Weighted Anderson clusters for the spin-(1, 3/2) Heisenberg two-leg ladder

Each cell n ∈ ℤ has spins aₙ and bₙ of lengths 1 and 3/2 (ħ = 1), and

H = Σₙ [aₙ·aₙ₊₁ + bₙ·bₙ₊₁ + 0.5 aₙ·bₙ].

Bound the ground-state energy per cell, e, by sharing each coupling among its copies in a finite cluster, equally and then optimally.

Gaps and percentage ranges come from the printed, rounded bounds, and the ranges are rounded outwards (lower ends down, upper ends up).

If the translates of K add up to H, then e is at least K's lowest level. All bounds are verified and rounded outwards. On the consecutive sites a₁, b₁, a₂, b₂ (written a₁…b₂), equal shares give

K = a₁·a₂ + b₁·b₂ + (1/4) (a₁·b₁ + a₂·b₂).

For total spin 0, with a₁ + b₁ of length ½, 3/2 or 5/2, the matrix is [[−11/3, −5√2/3, 0], [−5√2/3, −167/60, −3√6/5], [0, −3√6/5, −19/5]]. The lowest sectors of K begin at −6.0601 for total spin 0 (3 multiplets), −5.302 for 1 (7), −3.950 for 2 (8) and −1.921 for 3 (6). The lowest is a root of 4λ³ + 41λ² + 108λ + 39. So e ≥ −6.061.

On a₁…b₃, equal shares give

K = (1/2) (a₁·a₂ + a₂·a₃ + b₁·b₂ + b₂·b₃) + (1/6) (a₁·b₁ + a₂·b₂ + a₃·b₃).

The lowest sectors of K begin at −5.229 for total spin ½ (39 multiplets), −4.943 for 3/2 (63), −4.438 for 5/2 (66) and −3.511 for 7/2 (52). So e ≥ −5.229.

The lowest multiplet has ⟨a₁·b₁⟩ = −1.82, ⟨a₂·b₂⟩ = −1.27 and ⟨a₃·b₃⟩ = −1.82. To first order, moving part of a positive coupling to a copy with a higher mean raises the level. Optimizing and rounding gives

K = 0.5 a₁·a₂ + 0.5 a₂·a₃ + 0.5 b₁·b₂ + 0.5 b₂·b₃ − 0.1 a₁·b₁ + 0.7 a₂·b₂ − 0.1 a₃·b₃.

The lowest sectors of K begin at −5.0933 for total spin ½, −5.063 for 3/2, −4.982 for 5/2 and −4.665 for 7/2. So e ≥ −5.094. This cluster's −5.091 in the table below uses the shares before rounding.

Matrix-product states of bond dimension χ give e ≤ −4.448 (χ = 2), −4.717 (χ = 4), −4.782 (χ = 8), −4.807 (χ = 16), −4.814 (χ = 32) and −4.815 (χ = 48). For 7 of the 10 clusters tried, picked by their results, the table has the lower bound with equal shares, that level's total spin, and the bound with optimized shares. A gap is the distance to −4.815 as a fraction of |e| ≈ 4.815.

cluster | spins | states | equal shares | total spin | gap | optimized | gap | time
a₁…b₂ | 4 | 144 | −6.061 | 0 | 26% | −6.061 | 26% | 0.01 s
b₁…b₃ | 5 | 576 | −5.376 | 3/2 | 12% | −5.363 | 11% | 0.03 s
a₁…b₃ | 6 | 1728 | −5.229 | ½ | 8.6% | −5.091 | 5.7% | 0.1 s
b₁…a₄ | 6 | 1728 | −5.078 | 5/2 | 5.5% | −5.076 | 5.4% | 0.09 s
b₁…b₄ | 7 | 6912 | −5.127 | 1 | 6.5% | −5.035 | 4.6% | 0.2 s
a₁…b₄ | 8 | 20736 | −5.154 | 0 | 7.0% | −5.009 | 4.0% | 2 s
b₁…a₅ | 8 | 20736 | −5.113 | 0 | 6.2% | −5.032 | 4.5% | 1 s

So −5.009 ≤ e ≤ −4.815. The lower bound comes from the row a₁…b₄, whose shares are listed below. On a₁…b₃ optimizing gains 0.138. With the rest kept equal, reweighting aₙ·aₙ₊₁ and bₙ·bₙ₊₁ alone recovers under 0.1% of the unrounded gain; aₙ·bₙ alone, over 99.9%.

On a₁…b₄, the rounded shares below, listed from left to right, prove e ≥ −5.009. At the optimum, some state of the lowest level gives all copies of a term one mean. The means are uncertified.

term | copies' means at equal shares | new shares | common mean at the optimum | trial state
aₙ·aₙ₊₁ | −1.51, −1.25, −1.51 | 0.25, 0.5, 0.25 | −1.365 | −1.298
bₙ·bₙ₊₁ | −3.11, −2.61, −3.11 | 0.25, 0.5, 0.25 | −2.874 | −2.734
aₙ·bₙ | −1.78, −1.37, −1.37, −1.78 | −0.02, 0.27, 0.27, −0.02 | −1.539 | −1.567

The classical energy is −4, so fluctuations deepen it by 20.3 to 25.3%. Linear spin-wave theory gives −4.7742, above [−5.009, −4.815].

With coupling J on aₙ·bₙ, the cluster a₁…b₃ has these rounded best shares. The upper bounds use χ ≤ 16.

J | equal-share bound | shares of aₙ·aₙ₊₁ | bₙ·bₙ₊₁ | aₙ·bₙ | e ≥ | e ≤
0.25 | −4.841 | 0.5, 0.5 | 0.5, 0.5 | −0.1, 0.45, −0.1 | −4.703 | −4.443
0.75 | −5.655 | 0.5, 0.5 | 0.5, 0.5 | 0, 0.75, 0 | −5.522 | −5.222
1 | −6.110 | 0.5, 0.5 | 0.5, 0.5 | 0, 1, 0 | −5.980 | −5.672
1.5 | −7.084 | 0.5, 0.5 | 0.5, 0.5 | 0.1, 1.3, 0.1 | −6.958 | −6.644